Three-index conditions on a few orbitals: HBCH, (5e, 6o)

The model geometry is linear, with these bond lengths in Å: B–C 1.36; B–H1 1.19; C–H2 1.08. H is the Coulomb Hamiltonian of 5 electrons in the 6 natural orbitals of a ²B₁ CASSCF/cc-pVDZ solution, with 4 inner orbitals (4 a₁) kept full. This finite model is defined by its integrals in double precision, and its lower bounds say nothing about the continuum.

Orbitals (C2v labels; main atomic weights):
1 (a₁): σ(C–H2); H2 1s 42%, C 2p 31%
2 (b₂): π(B–C); C 2p 61%, B 2p 39%
3 (b₁): π(B–C); C 2p 68%, B 2p 32%
4 (b₂): π*(B–C); B 2p 58%, C 2p 39%
5 (a₁): σ*(C–H2); H2 1s 56%, C 2s 22%
6 (b₁): π*(B–C); B 2p 62%, C 2p 31%

The determinant Φ with occupations |221000⟩ and unpaired spins up lies at −63.5979 hartree. E is H's lowest doublet eigenvalue, in millihartree (mEh) from there, and −E will be called the correlation energy. On which orbitals must T1 and T2′ be imposed to mend the DQG lower bound?

Energy bounds are rounded outwards (lower ones down, upper ones up). The gaps and percentages that follow come from the printed numbers.

⟨H⟩ is linear in the one- and two-electron density matrices (the moments), so its minimum under conditions that every state obeys is a lower bound, here certified in interval arithmetic. The minimizing moments are called the optimum. With annihilators a, occupations n = a†a and their total N, ⟨B†B⟩ ≥ 0 for any linear combination B of monomials aa (D), a†a† (Q) or a†a (G). For aaa (T1) or a†aa (T2), the three-electron terms cancel in ⟨B†B + BB†⟩ ≥ 0. T2′ is ⟨B†B + CC†⟩ ≥ 0, where C is of type a†aa and B adds single annihilators to it. With S_z = S = 1/2, the sum rules are ⟨X(N↑ − 3)⟩ = ⟨X(N↓ − 2)⟩ = ⟨XS₊⟩ = 0 for X = 1 or a†a.

Full CI (54 ²B₁ functions) gives a state Ψ with the leading weights |221000⟩ 0.950, |201200⟩ 0.020, |210101⟩ 0.014, |021020⟩ 0.0069, |111110⟩ 0.0030, |120011⟩ 0.0014 and occupations 1.978, 1.940, 0.984, 0.060, 0.020, 0.018. Another doublet lies only about 2.5 mEh higher, so an optimum may resemble a mixture of states more than Ψ. Ψ proves E ≤ −58.0923 and is numerically exact, so a lower bound's gap to that is its own slack. DQG gives E ≥ −65.65 in 0.1 s, a gap of 7.5577 mEh, or 13% of the correlation energy.

Restricted to k orbitals, T1 and T2′ are matrices with one row for each operator, or C(2k,3) + 2k C(2k,2) + 2k rows. The DQG optimum, with (uncertified) occupations 1.971, 1.643, 1.273, 0.054, 0.025, 0.035, violates them by over 10⁻⁵ on 8 of the 15 pairs, 19 of the 20 triples and 15 of the 15 quadruples of orbitals. An eigenvalue is the least value of a condition's mean square over B with coefficients of norm 1. Each line below adds the conditions on one of the most violated sets to DQG, or on all sets of a size at once, as separate matrices.
orbitals | rows | lowest eigenvalue | E ≥ | DQG gap closed
{1,2} | 32 | −0.0035 | −65.62 | 0.4%
{2,4} | 32 | −0.0025 | −65.63 | 0.3%
{1,2,5} | 116 | −0.0044 | −65.51 | 1.9%
{1,2,4} | 116 | −0.0037 | −65.53 | 1.6%
{1,2,3} | 116 | −0.0035 | −65.61 | 0.5%
{1,3,5,6} | 288 | −0.0069 | −63.59 | 27%
{2,3,4,6} | 288 | −0.0062 | −64.13 | 20%
{1,2,4,5} | 288 | −0.0051 | −63.86 | 24%
{1,2,3,5} | 288 | −0.0045 | −65.33 | 4.2%
all pairs | 480 | – | −65.49 | 2.1%
all triples | 2320 | – | −64.68 | 13%
all quadruples | 4320 | – | −60.57 | 67%

Now grow the best of those quadruples, 1 [σ(C–H2)], 3 [π(B–C)], 5 [σ*(C–H2)] and 6 [π*(B–C)], by adding each time the orbital that exposes the lowest eigenvalue. The DQG optimum violates T1 on the set. Take B₁ = a₆↑a₃↓a₁↑ and B₂ = a₆↑a₅↓a₃↑ (braces are anticommutators).
rounded mean of | Ψ | DQG
{B₁†, B₁} = n₁↑n₃↓n₆↑ + (1−n₁↑)(1−n₃↓)(1−n₆↑) = 1 − n₁↑ − n₃↓ − n₆↑ + n₁↑n₃↓ + n₁↑n₆↑ + n₃↓n₆↑ | 0.0091 | 0.0049
{B₂†, B₂} = n₃↑n₅↓n₆↑ + (1−n₃↑)(1−n₅↓)(1−n₆↑) | 0.0022 | 0.0009
{B₁†, B₂} = [n₆↑ + (1−n₆↑)]a†₁↑a†₃↓a₅↓a₃↑ = a†₁↑a†₃↓a₅↓a₃↑ | −0.0028 | −0.0045
In the last column the cross term's size exceeds the Cauchy–Schwarz limit √(0.0049×0.0009) = 0.0021. For B = B₁ + B₂, ⟨B†B + BB†⟩ = 0.0049 + 0.0009 − 2×0.0045 = −0.0032, against 0.0057 in Ψ.
The DQG optimum violates T2′ on the set. Take B₁ = a†₅↓a₆↑a₃↓ and B₂ = a†₁↑a₆↑a₃↑.
rounded mean of | Ψ | DQG
{B₁†, B₁} = n₃↓(1−n₅↓)n₆↑ + (1−n₃↓)n₅↓(1−n₆↑) = n₅↓ − n₃↓n₅↓ + n₃↓n₆↑ − n₅↓n₆↑ | 0.0093 | 0.0074
{B₂†, B₂} = (1−n₁↑)n₃↑n₆↑ + n₁↑(1−n₃↑)(1−n₆↑) | 0.0031 | 0.0008
{B₁†, B₂} = [n₆↑ + (1−n₆↑)]a†₁↑a†₃↓a₅↓a₃↑ = a†₁↑a†₃↓a₅↓a₃↑ | −0.0028 | −0.0045
In the last column the cross term's size exceeds the Cauchy–Schwarz limit √(0.0074×0.0008) = 0.0024. For B = B₁ + 2B₂, ⟨B†B + BB†⟩ = 0.0074 + 4×0.0008 − 4×0.0045 = −0.0074, against 0.0105 in Ψ. With 288 rows on {1,3,5,6} (0.2 s), E ≥ −63.59: 27% of the DQG gap is closed.

Adding orbital 2 or 4 would expose an eigenvalue of −0.0024 or −0.0023, so 2 [π(B–C)] is next. The previous optimum violates T1 on the enlarged set. Take B₁ = a₆↓a₆↑a₅↑, B₂ = a₆↑a₅↑a₃↓, B₃ = a₅↑a₂↓a₂↑ and B₄ = a₅↑a₁↓a₁↑.
rounded mean of | Ψ | optimum
{B₁†, B₁} = n₅↑n₆↑n₆↓ + (1−n₅↑)(1−n₆↑)(1−n₆↓) = 1 − n₅↑ − n₆↑ − n₆↓ + n₅↑n₆↑ + n₅↑n₆↓ + n₆↑n₆↓ | 0.97305 | 0.96144
{B₂†, B₂} = n₃↓n₅↑n₆↑ + (1−n₃↓)(1−n₅↑)(1−n₆↑) | 0.97288 | 0.63091
{B₃†, B₃} = n₂↑n₂↓n₅↑ + (1−n₂↑)(1−n₂↓)(1−n₅↑) | 0.02840 | 0.02492
{B₄†, B₄} = n₁↑n₁↓n₅↑ + (1−n₁↑)(1−n₁↓)(1−n₅↑) | 0.00124 | 0.00125
{B₁†, B₂} = [n₅↑n₆↑ − (1−n₅↑)(1−n₆↑)]a†₆↓a₃↓ = −(1 − n₅↑ − n₆↑)a†₆↓a₃↓ | −0.00053 | 0.02280
{B₁†, B₃} = [n₅↑ + (1−n₅↑)]a†₆↑a†₆↓a₂↓a₂↑ = a†₆↑a†₆↓a₂↓a₂↑ | −0.01377 | −0.01305
{B₁†, B₄} = [n₅↑ + (1−n₅↑)]a†₆↑a†₆↓a₁↓a₁↑ = a†₆↑a†₆↓a₁↓a₁↑ | −0.01914 | −0.02464
{B₂†, B₃} = −[n₅↑ + (1−n₅↑)]a†₃↓a†₆↑a₂↓a₂↑ = −a†₃↓a†₆↑a₂↓a₂↑ | −0.00624 | −0.00641
{B₂†, B₄} = −[n₅↑ + (1−n₅↑)]a†₃↓a†₆↑a₁↓a₁↑ = −a†₃↓a†₆↑a₁↓a₁↑ | −0.02253 | −0.01920
{B₃†, B₄} = [n₅↑ + (1−n₅↑)]a†₂↑a†₂↓a₁↓a₁↑ = a†₂↑a†₂↓a₁↓a₁↑ | 0.00332 | 0.00331
For B = B₁ + B₂ − 3B₃ + 31B₄, the last column gives ⟨B†B + BB†⟩ = 0.96144 + 0.63091 + 9×0.02492 + 961×0.00125 + 2×0.02280 + 6×0.01305 − 62×0.02464 + 6×0.00641 − 62×0.01920 − 186×0.00331 = −0.15350, against 0.31111 in Ψ.
The previous optimum violates T2′ on the enlarged set. For B = a†₂↑a₅↓a₁↓, {B†, B} = n₁↓(1−n₂↑)n₅↓ + (1−n₁↓)n₂↑(1−n₅↓) = n₂↑ − n₁↓n₂↑ + n₁↓n₅↓ − n₂↑n₅↓ has the mean 0.0022 in Ψ, but −0.0019 in that optimum. With 580 rows on {1,2,3,5,6} (0.4 s), E ≥ −63.04: 35% of the DQG gap is closed.

Orbital 4 [π*(B–C)] comes last. The previous optimum violates T1 on the enlarged set. Take B₁ = a₆↑a₄↓a₄↑ and B₂ = a₄↓a₃↑a₂↑.
rounded mean of | Ψ | optimum
{B₁†, B₁} = n₄↑n₄↓n₆↑ + (1−n₄↑)(1−n₄↓)(1−n₆↑) = 1 − n₄↑ − n₄↓ − n₆↑ + n₄↑n₄↓ + n₄↑n₆↑ + n₄↓n₆↑ | 0.9589 | 0.9588
{B₂†, B₂} = n₂↑n₃↑n₄↓ + (1−n₂↑)(1−n₃↑)(1−n₄↓) | 0.0067 | 0.0026
{B₁†, B₂} = −[n₄↓ + (1−n₄↓)]a†₄↑a†₆↑a₃↑a₂↑ = −a†₄↑a†₆↑a₃↑a₂↑ | 0.0714 | 0.0745
In the last column the cross term's size exceeds the Cauchy–Schwarz limit √(0.9588×0.0026) = 0.0499. For B = B₁ − 9B₂, ⟨B†B + BB†⟩ = 0.9588 + 81×0.0026 − 18×0.0745 = −0.1716, against 0.2164 in Ψ.
The previous optimum violates T2′ on the enlarged set. Take B₁ = a†₃↑a₄↓a₄↑ and B₂ = a†₆↑a₄↓a₂↑.
rounded mean of | Ψ | optimum
{B₁†, B₁} = (1−n₃↑)n₄↑n₄↓ + n₃↑(1−n₄↑)(1−n₄↓) = n₃↑ − n₃↑n₄↑ − n₃↑n₄↓ + n₄↑n₄↓ | 0.9590 | 0.9597
{B₂†, B₂} = n₂↑n₄↓(1−n₆↑) + (1−n₂↑)(1−n₄↓)n₆↑ | 0.0070 | 0.0031
{B₁†, B₂} = −[n₄↓ + (1−n₄↓)]a†₄↑a†₆↑a₃↑a₂↑ = −a†₄↑a†₆↑a₃↑a₂↑ | 0.0714 | 0.0745
In the last column the cross term's size exceeds the Cauchy–Schwarz limit √(0.9597×0.0031) = 0.0545. For B = B₁ − 10B₂, ⟨B†B + BB†⟩ = 0.9597 + 100×0.0031 − 20×0.0745 = −0.2203, against 0.2310 in Ψ. With 1,024 rows on {1,2,3,4,5,6} (0.9 s), E ≥ −58.2481: 98% of the DQG gap is closed, and 0.1558 mEh (0.27% of the correlation energy) is left.

Leaving one orbital out loses part of the full gain, from DQG to T1 and T2′ on all orbitals:
orbital | occupation in Ψ | E ≥ | share of the full gain lost
1 [σ(C–H2)] | 1.978 | −63.42 | 70%
2 [π(B–C)] | 1.940 | −62.75 | 61%
3 [π(B–C)] | 0.984 | −62.87 | 62%
4 [π*(B–C)] | 0.060 | −63.04 | 65%
5 [σ*(C–H2)] | 0.020 | −63.40 | 70%
6 [π*(B–C)] | 0.018 | −63.04 | 65%